Delsarte–Yudin bounds for 36 particles on the sphere S¹¹ with the logarithmic repulsion −ln r

N = 36 classical particles lie on the unit sphere in ℝ¹², and r is the chord between two. The energy E sums −ln r over all 630 pairs, and E₀ is its minimum.

Bounds are rounded outwards (lower ones down, upper ones up). Gaps come from the printed bounds.

With t = x·y = 1 − r²/2, a pair has f(t) = −½ ln(2 − 2t). The zonal polynomials of S¹¹ are P₁ = t, P₂ = (12t² − 1)/11, P₃ = (14t³ − 3t)/11, P₄ = (224t⁴ − 84t² + 3)/143, … By the addition theorem, each structure factor S_k = 1 + (1/18) Σ_pairs P_k(t) is a sum of squares. For h = Σ c_k P_k,
E = 648 c₀ − 18 h(1) + Σ_pairs (f − h) + 18 Σ_(k≥1) c_k S_k,
so E₀ ≥ 648 c₀ − 18 h(1) if h ≤ f and c₁, c₂, … ≥ 0.

Where should h touch f? The uniform moments are ⟨t^j⟩ = 0, 1/12, 0, 1/56, … If S₁ to S_m vanished, a particle's 35 partners would have Σ t^j = 36⟨t^j⟩ − 1 = −1, 2, −1, −5/14, … up to j = m. Rule m, the Gauss or Radau quadrature for these sums, puts w partners at each root t of a polynomial. As f's derivatives are nonnegative, its Hermite interpolant there is an h ≤ f. Each has c_k ≥ 0, and proves E₀ ≥ 18 Σ w f. The last column is the rule's own 1 + Σ w P_(m+1)(t), which no real configuration can make negative. All entries are calculated from the unrounded t and w.
m | polynomial | t (w) | f(t) | lower bound | S_(m+1)
1 | 35t + 1 | −1/35 (35) | −0.3607 | −227.22 | −2.2
2 | (t + 1)(34t − 1) | −1 (1.97), 1/34 (33.03) | −0.6931, −0.3316 | −221.77 | −1.2
3 | 23t² + 11t − 1 | −0.556 (5.89), 0.078 (29.11) | −0.5678, −0.3059 | −220.457 | 1.4
At m = 4, the rule has a root outside (−1, 1). Rule 3 has S₅ = 1.4, S₆ = 0.76, S₇ = 0.92, S₈ = 1.1, S₉ = 1.0, and nothing negative up to k = 16, so by duality those degrees add nothing.

For an explicit h of degree 3, round the nodes to −0.6, −0.6, 0.1, 0.1 (doubled where h is tangent). Calculated unrounded and shown to 6 decimals, f's divided differences are
order 0: −0.581575, −0.581575, −0.293893, −0.293893
order 1: 0.3125, 0.410974, 0.555556
order 2: 0.140678, 0.206545
order 3: 0.094095
h = −0.581575 + 0.3125(t + 0.6) + 0.140678(t + 0.6)² + 0.094095(t + 0.6)²(t − 0.1)
= −0.346819 + 0.503896t + 0.244183t² + 0.094095t³
= −0.32647 + 0.524059 P₁ + 0.223834 P₂ + 0.073932 P₃.
Here f − h = (t + 0.6)²(t − 0.1)² f⁽⁴⁾(ξ)/24 ≥ 0, h(1) = 0.495355 and E₀ ≥ −220.47.

The best of 1000 numerical descents has, numerically, the same distances around every particle. Its pairs lie at t = −0.747 (×36), −0.506 (×36), 0 (×432), 0.013 (×18), 0.240 (×36), 0.253 (×72), where f = −0.6255, −0.5514, −0.3466, −0.3401, −0.2091, −0.2006 (at the unrounded t). Its verified energy gives −220.457 ≤ E₀ ≤ −220.180. Random positions average −203.38, so the correlation energy (the amount that the upper bound saves) is 16.80. Relative to the correlation energy, the gap is 42% at degree 1, 9.5% at 2 and 1.6% at 3.

Of the remaining gap of 0.277, Σ (f − h) supplies 99.2% (all shares are uncertified, and from unrounded values). Here the trial's pairs are assigned to the relaxed optimum's nearest shell in t:
r | partners, relaxed | partners, trial | share of gap
1.358 | 29.1 | 31 | 84.6%
1.764 | 5.89 | 4 | 14.6%
The S_k supply 0.8%. Forbidding P_k at degree 3 adds the last column to the relative gap. A 0 means zero within the solvers' tolerance.
k | c_k | relaxed S_k | trial S_k | share of gap | loss
1 | 0.523 | 0 | 0 | 0% | 758%
2 | 0.222 | 0 | 0.00054 | 0.8% | 40%
3 | 0.0747 | 0 | 0 | 0% | 7.8%

No slack term can exceed the gap, so a ground state has every r ≥ 0.55 (by interval bounds on the last f − h; the trial's least is 1.222) and S₁ ≤ 0.277/(18c₁) ≤ 0.030, or |Σx| ≤ 1.1.